Which excitation classes a density-matrix bound needs: phosphole (C₄H₅P) with C1–H1 and C4–H5 at 1.6 Å, (8e, 8o)

The model geometry is Cs, with these bond lengths in Å: C1–C2, C3–C4 1.35; C1–C4 1.44; C2–P, C3–P 1.80; C1–H1, C4–H5 1.08; C2–H2, C3–H4 1.08; P–H3 1.40. Angles: C3–P–C2 89°, H3–P–C2 97°, H2–C2–P 123°, H1–C1–C2 124°. Dihedrals: C3–P–C2–C1 7°, H2–C2–P–C3 −179°, H1–C1–C2–P 176°, H3–P–C2–C1 about 104°. From there C1–H1 and C4–H5 are set to 1.6 Å, the pieces moving rigidly. H is the Coulomb Hamiltonian of 8 electrons in the 8 natural orbitals of a ¹A′ CASSCF/6-31G solution, with 18 inner orbitals (12 a′, 6 a″) kept full. This finite model is defined by its integrals in double precision, and its lower bounds say nothing about the continuum.

Orbitals (Cs labels; main atomic weights):
1 (a′): π(C–C); C1/C4 2p 67%, C2/C3 2p 31%
2 (a′): σ(C1–H1, C4–H5); H1/H5 1s 45%, C1/C4 2p 43%
3 (a″): σ(C1–H1, C4–H5); H1/H5 1s 51%, C1/C4 2p 35%
4 (a″): π(C1–C2, C3–C4); C2/C3 2p 67%, C1/C4 2p 32%
5 (a′): π*(C1–C2, C3–C4); C2/C3 2p 62%, C1/C4 2p 33%
6 (a′): σ*(C1–H1, C4–H5); H1/H5 1s 54%, C1/C4 2p 33%
7 (a″): σ*(C1–H1, C4–H5); H1/H5 1s 49%, C1/C4 2p 32%
8 (a″): π*(C–C); C1/C4 2p 68%, C2/C3 2p 32%

The determinant Φ with occupations |22220000⟩ lies at −494.7727 hartree. E is H's lowest singlet eigenvalue, in millihartree (mEh) from there, and −E will be called the correlation energy. If operators are sorted by whether each index is filled or empty in Φ, which classes tighten the lower bound?

Energy bounds are rounded outwards (lower ones down, upper ones up). The gaps and percentages that follow come from the printed numbers.

⟨H⟩ is linear in the one- and two-electron density matrices (the moments), so its minimum under conditions that every state obeys is a lower bound, here certified in interval arithmetic. The minimizing moments are called the optimum. With annihilators a, occupations n = a†a and their total N, ⟨B†B⟩ ≥ 0 for any linear combination B of monomials aa (D), a†a† (Q) or a†a (G). For aaa (T1) or a†aa (T2), the three-electron terms cancel in ⟨B†B + BB†⟩ ≥ 0. The moments are spin-invariant, and obey the sum rules ⟨X(N − 8)⟩ = ⟨XS_z⟩ = 0 for X = 1 or a†a.

Full CI (900 ¹A′ functions) gives a state Ψ with the leading weights |22220000⟩ 0.827, |12211001⟩ 0.035, |21120110⟩ 0.033, |22202000⟩ 0.031, |22020200⟩ 0.0093, |22020020⟩ 0.0092 and occupations 1.924, 1.920, 1.912, 1.875, 0.128, 0.087, 0.081, 0.074. Ψ proves E ≤ −138.915 and is numerically exact, so a lower bound's gap to that is its own slack. DQG gives E ≥ −150.03 in 0.4 s, a gap of 11.115 mEh, or 8.0% of the correlation energy.

Write o for an annihilator on the filled orbitals 1, 2, 3 and 4, and v for one on the empty 5, 6, 7 and 8. The column Φ has ⟨B†B⟩, or ⟨B†B + BB†⟩, in Φ for a monomial B on distinct spin orbitals. Moments are uncertified. Barring one class of monomials from the B of DQG gives:
class | monomials | Φ | E ≥ without it | factor on the gap
oo (D) | C(8,2) = 28 | 1 | −153.69 | ×1.33
ov (D) | 8×8 = 64 | 0 | −151.67 | ×1.15
vv (D) | C(8,2) = 28 | 0 | −153.78 | ×1.34
o†o† (Q) | C(8,2) = 28 | 0 | −152.74 | ×1.24
o†v† (Q) | 8×8 = 64 | 0 | −151.17 | ×1.10
v†v† (Q) | C(8,2) = 28 | 1 | −152.64 | ×1.23
o†o (G) | 8×8 = 64 | 0 | −702 | ×50.7
o†v (G) | 8×8 = 64 | 0 | −411 | ×24.5
v†o (G) | 8×8 = 64 | 1 | −408 | ×24.2
v†v (G) | 8×8 = 64 | 0 | −708 | ×51.2

Without vv, the optimum violates D, for example on orbitals 3 [σ(C1–H1, C4–H5)], 7 [σ*(C1–H1, C4–H5)] and 8 [π*(C–C)]. Take B₁ = a₃↓a₃↑, B₂ = a₈↓a₈↑ and B₃ = a₇↓a₇↑.
rounded mean of | Ψ | optimum
B₁†B₁ = n₃↑n₃↓ | 0.934 | 0.934
B₂†B₂ = n₈↑n₈↓ | 0.014 | 0.024
B₃†B₃ = n₇↑n₇↓ | 0.019 | 0.016
B₁†B₂ = a†₃↑a†₃↓a₈↓a₈↑ | −0.010 | −0.058
B₁†B₃ = a†₃↑a†₃↓a₇↓a₇↑ | −0.101 | −0.112
B₂†B₃ = a†₈↑a†₈↓a₇↓a₇↑ | 0.002 | −0.012
For B = B₁ + 3B₂ + 5B₃, the last column gives ⟨B†B⟩ = 0.934 + 9×0.024 + 25×0.016 − 6×0.058 − 10×0.112 − 30×0.012 = −0.278, against 0.525 in Ψ.

Without o†o†, the optimum violates Q, for example on orbitals 3 [σ(C1–H1, C4–H5)] and 6, 7 [σ*(C1–H1, C4–H5)]. Take B₁ = a†₇↑a†₇↓, B₂ = a†₆↑a†₆↓ and B₃ = a†₃↑a†₃↓.
rounded mean of | Ψ | optimum
B₁†B₁ = (1−n₇↑)(1−n₇↓) = 1 − n₇↑ − n₇↓ + n₇↑n₇↓ | 0.938 | 0.939
B₂†B₂ = (1−n₆↑)(1−n₆↓) = 1 − n₆↑ − n₆↓ + n₆↑n₆↓ | 0.935 | 0.933
B₃†B₃ = (1−n₃↑)(1−n₃↓) = 1 − n₃↑ − n₃↓ + n₃↑n₃↓ | 0.023 | 0.011
B₁†B₂ = a₇↓a₇↑a†₆↑a†₆↓ = a†₆↑a†₆↓a₇↓a₇↑ | 0.018 | 0.022
B₁†B₃ = a₇↓a₇↑a†₃↑a†₃↓ = a†₃↑a†₃↓a₇↓a₇↑ | −0.101 | −0.109
B₂†B₃ = a₆↓a₆↑a†₃↑a†₃↓ = a†₃↑a†₃↓a₆↓a₆↑ | −0.101 | −0.107
For B = B₁ + B₂ + 7B₃, the last column gives ⟨B†B⟩ = 0.939 + 0.933 + 49×0.011 + 2×0.022 − 14×0.109 − 14×0.107 = −0.569, against 0.208 in Ψ.

Without v†v, the optimum violates G, for example on orbitals 2, 3 [σ(C1–H1, C4–H5)], 5 [π*(C1–C2, C3–C4)], 6, 7 [σ*(C1–H1, C4–H5)] and 8 [π*(C–C)]. Take B₁ = a†₃↑a₂↑, B₂ = a†₆↑a₇↑ and B₃ = a†₅↓a₈↓.
rounded mean of | Ψ | optimum
B₁†B₁ = n₂↑(1−n₃↑) = n₂↑ − n₂↑n₃↑ | 0.042 | 0.310
B₂†B₂ = (1−n₆↑)n₇↑ = n₇↑ − n₆↑n₇↑ | 0.039 | 0.307
B₃†B₃ = (1−n₅↓)n₈↓ = n₈↓ − n₅↓n₈↓ | 0.034 | 0.252
B₁†B₂ = a†₂↑a₃↑a†₆↑a₇↑ = a†₂↑a†₆↑a₇↑a₃↑ | 0.017 | 0.352
B₁†B₃ = a†₂↑a₃↑a†₅↓a₈↓ = a†₂↑a†₅↓a₈↓a₃↑ | −0.001 | −0.240
B₂†B₃ = a†₇↑a₆↑a†₅↓a₈↓ = −a†₅↓a†₇↑a₈↓a₆↑ | −0.001 | 0.376
For B = B₁ − B₂ + B₃, the last column gives ⟨B†B⟩ = 0.310 + 0.307 + 0.252 − 2×0.352 − 2×0.240 − 2×0.376 = −1.067, against 0.081 in Ψ.

Now add one three-index class to DQG. An eigenvalue is the least value of a condition's mean square over B with coefficients of norm 1, here at the DQG optimum (– if above −10⁻⁵).
class | monomials | Φ | eigenvalue | E ≥ | gap closed
ooo (T1) | C(8,3) = 56 | 1 | – | −150.03 | 0%
oov (T1) | C(8,2)×8 = 224 | 0 | −0.0099 | −146.72 | 30%
ovv (T1) | 8×C(8,2) = 224 | 0 | −0.0087 | −146.10 | 35%
vvv (T1) | C(8,3) = 56 | 1 | – | −150.03 | 0%
o†oo (T2) | 8×C(8,2) = 224 | 0 | −0.0027 | −149.98 | 0.4%
o†ov (T2) | 8×8×8 = 512 | 0 | −0.012 | −145.97 | 37%
o†vv (T2) | 8×C(8,2) = 224 | 1 | – | −150.03 | 0%
v†oo (T2) | 8×C(8,2) = 224 | 1 | – | −150.03 | 0%
v†ov (T2) | 8×8×8 = 512 | 0 | −0.012 | −146.60 | 31%
v†vv (T2) | 8×C(8,2) = 224 | 0 | −0.0022 | −149.97 | 0.5%

Within o†ov, the DQG optimum violates T2, for example on orbitals 1 [π(C–C)], 4 [π(C1–C2, C3–C4)], 5 [π*(C1–C2, C3–C4)] and 8 [π*(C–C)]. Take B₁ = a†₁↓a₈↑a₄↑ and B₂ = a†₁↓a₅↑a₁↑ (braces are anticommutators).
rounded mean of | Ψ | DQG
{B₁†, B₁} = (1−n₁↓)n₄↑n₈↑ + n₁↓(1−n₄↑)(1−n₈↑) = n₁↓ − n₁↓n₄↑ − n₁↓n₈↑ + n₄↑n₈↑ | 0.043 | 0.046
{B₂†, B₂} = n₁↑(1−n₁↓)n₅↑ + (1−n₁↑)n₁↓(1−n₅↑) | 0.015 | 0.003
{B₁†, B₂} = [(1−n₁↓) + n₁↓]a†₄↑a†₈↑a₅↑a₁↑ = a†₄↑a†₈↑a₅↑a₁↑ | 0.021 | 0.019
In the last column the cross term's size exceeds the Cauchy–Schwarz limit √(0.046×0.003) = 0.012. For B = B₁ − 2B₂, ⟨B†B + BB†⟩ = 0.046 + 4×0.003 − 4×0.019 = −0.018, against 0.019 in Ψ. Alone, this 2×2 block gives E ≥ −149.91, closing 1.1% of the gap.

Two classes in the same B also bring their cross terms. The best six of the 21 pairs within T1 or T2:
pair | their separate shares | E ≥ | gap closed
o†ov with v†ov | 37% and 31% | −143.76 | 56%
oov with ovv | 30% and 35% | −143.96 | 55%
o†ov with v†vv | 37% and 0.5% | −143.97 | 55%
o†oo with v†ov | 0.4% and 31% | −144.01 | 54%
o†ov with v†oo | 37% and 0% | −144.95 | 46%
ooo with ovv | 0% and 35% | −145.30 | 43%

Across o†ov and v†ov, the DQG optimum violates T2, for example on orbitals 1 [π(C–C)], 3 [σ(C1–H1, C4–H5)], 4 [π(C1–C2, C3–C4)], 5 [π*(C1–C2, C3–C4)], 7 [σ*(C1–H1, C4–H5)] and 8 [π*(C–C)]. Take B₁ = a†₇↓a₅↑a₁↑, B₂ = a†₇↓a₈↑a₄↑ and B₃ = a†₃↓a₅↑a₁↑, with {B₂†, B₃} = 0.
rounded mean of | Ψ | DQG
{B₁†, B₁} = n₁↑n₅↑(1−n₇↓) + (1−n₁↑)(1−n₅↑)n₇↓ = n₇↓ + n₁↑n₅↑ − n₁↑n₇↓ − n₅↑n₇↓ | 0.0401 | 0.0404
{B₂†, B₂} = n₄↑(1−n₇↓)n₈↑ + (1−n₄↑)n₇↓(1−n₈↑) | 0.0153 | 0.0089
{B₃†, B₃} = n₁↑(1−n₃↓)n₅↑ + (1−n₁↑)n₃↓(1−n₅↑) | 0.0154 | 0.0062
{B₁†, B₂} = [(1−n₇↓) + n₇↓]a†₁↑a†₅↑a₈↑a₄↑ = a†₁↑a†₅↑a₈↑a₄↑ | 0.0210 | 0.0190
{B₁†, B₃} = −[n₁↑n₅↑ − (1−n₁↑)(1−n₅↑)]a†₃↓a₇↓ = (1 − n₁↑ − n₅↑)a†₃↓a₇↓ | 0.0002 | 0.0073
For B = B₁ − 2B₂ − B₃, the last column gives ⟨B†B + BB†⟩ = 0.0404 + 4×0.0089 + 0.0062 − 4×0.0190 − 2×0.0073 = −0.0084, against 0.0323 in Ψ. Alone, this 3×3 block gains next to nothing.

Across oov and ovv, the DQG optimum violates T1, for example on orbitals 1 [π(C–C)], 2 [σ(C1–H1, C4–H5)], 4 [π(C1–C2, C3–C4)], 5 [π*(C1–C2, C3–C4)], 7 [σ*(C1–H1, C4–H5)] and 8 [π*(C–C)]. Take B₁ = a₈↑a₂↓a₁↑, B₂ = a₅↑a₄↑a₂↓ and B₃ = a₇↓a₅↑a₁↑.
rounded mean of | Ψ | DQG
{B₁†, B₁} = n₁↑n₂↓n₈↑ + (1−n₁↑)(1−n₂↓)(1−n₈↑) = 1 − n₁↑ − n₂↓ − n₈↑ + n₁↑n₂↓ + n₁↑n₈↑ + n₂↓n₈↑ | 0.0204 | 0.0159
{B₂†, B₂} = n₂↓n₄↑n₅↑ + (1−n₂↓)(1−n₄↑)(1−n₅↑) | 0.0215 | 0.0148
{B₃†, B₃} = n₁↑n₅↑n₇↓ + (1−n₁↑)(1−n₅↑)(1−n₇↓) | 0.0165 | 0.0071
{B₁†, B₂} = −[n₂↓ + (1−n₂↓)]a†₁↑a†₈↑a₅↑a₄↑ = −a†₁↑a†₈↑a₅↑a₄↑ | −0.0176 | −0.0156
{B₁†, B₃} = [n₁↑ + (1−n₁↑)]a†₂↓a†₈↑a₇↓a₅↑ = a†₂↓a†₈↑a₇↓a₅↑ | 0.0000 | −0.0035
{B₂†, B₃} = −[n₅↑ + (1−n₅↑)]a†₂↓a†₄↑a₇↓a₁↑ = −a†₂↓a†₄↑a₇↓a₁↑ | −0.0004 | −0.0030
For B = B₁ + B₂ + B₃, the last column gives ⟨B†B + BB†⟩ = 0.0159 + 0.0148 + 0.0071 − 2×0.0156 − 2×0.0035 − 2×0.0030 = −0.0064, against 0.0224 in Ψ. Alone, this 3×3 block gives E ≥ −150.00, closing 0.3% of the gap.

From the best pair, classes are added according to the eigenvalue that they expose at the last optimum.
added | eigenvalue | spin-adapted operators | E ≥ | gap over −E | DQG gap closed | seconds
o†ov, v†ov | −0.013 | 384 | −143.76 | 3.5% | 56% | 1.8
o†vv | −0.0052 | 472 | −142.52 | 2.6% | 68% | 2.5
o†oo | −0.0053 | 560 | −140.697 | 1.3% | 84% | 4.0
v†vv | −0.0012 | 648 | −139.803 | 0.64% | 92% | 5.5
v†oo | −0.00030 | 736 | −139.347 | 0.31% | 96% | 6.3
ooo, oov, ovv, vvv | not calculated | 960 | −139.347 | 0.31% | 96% | 7.6

With 40% of the operators, o†ov and v†ov bring 59% of what all of T1 and T2 bring.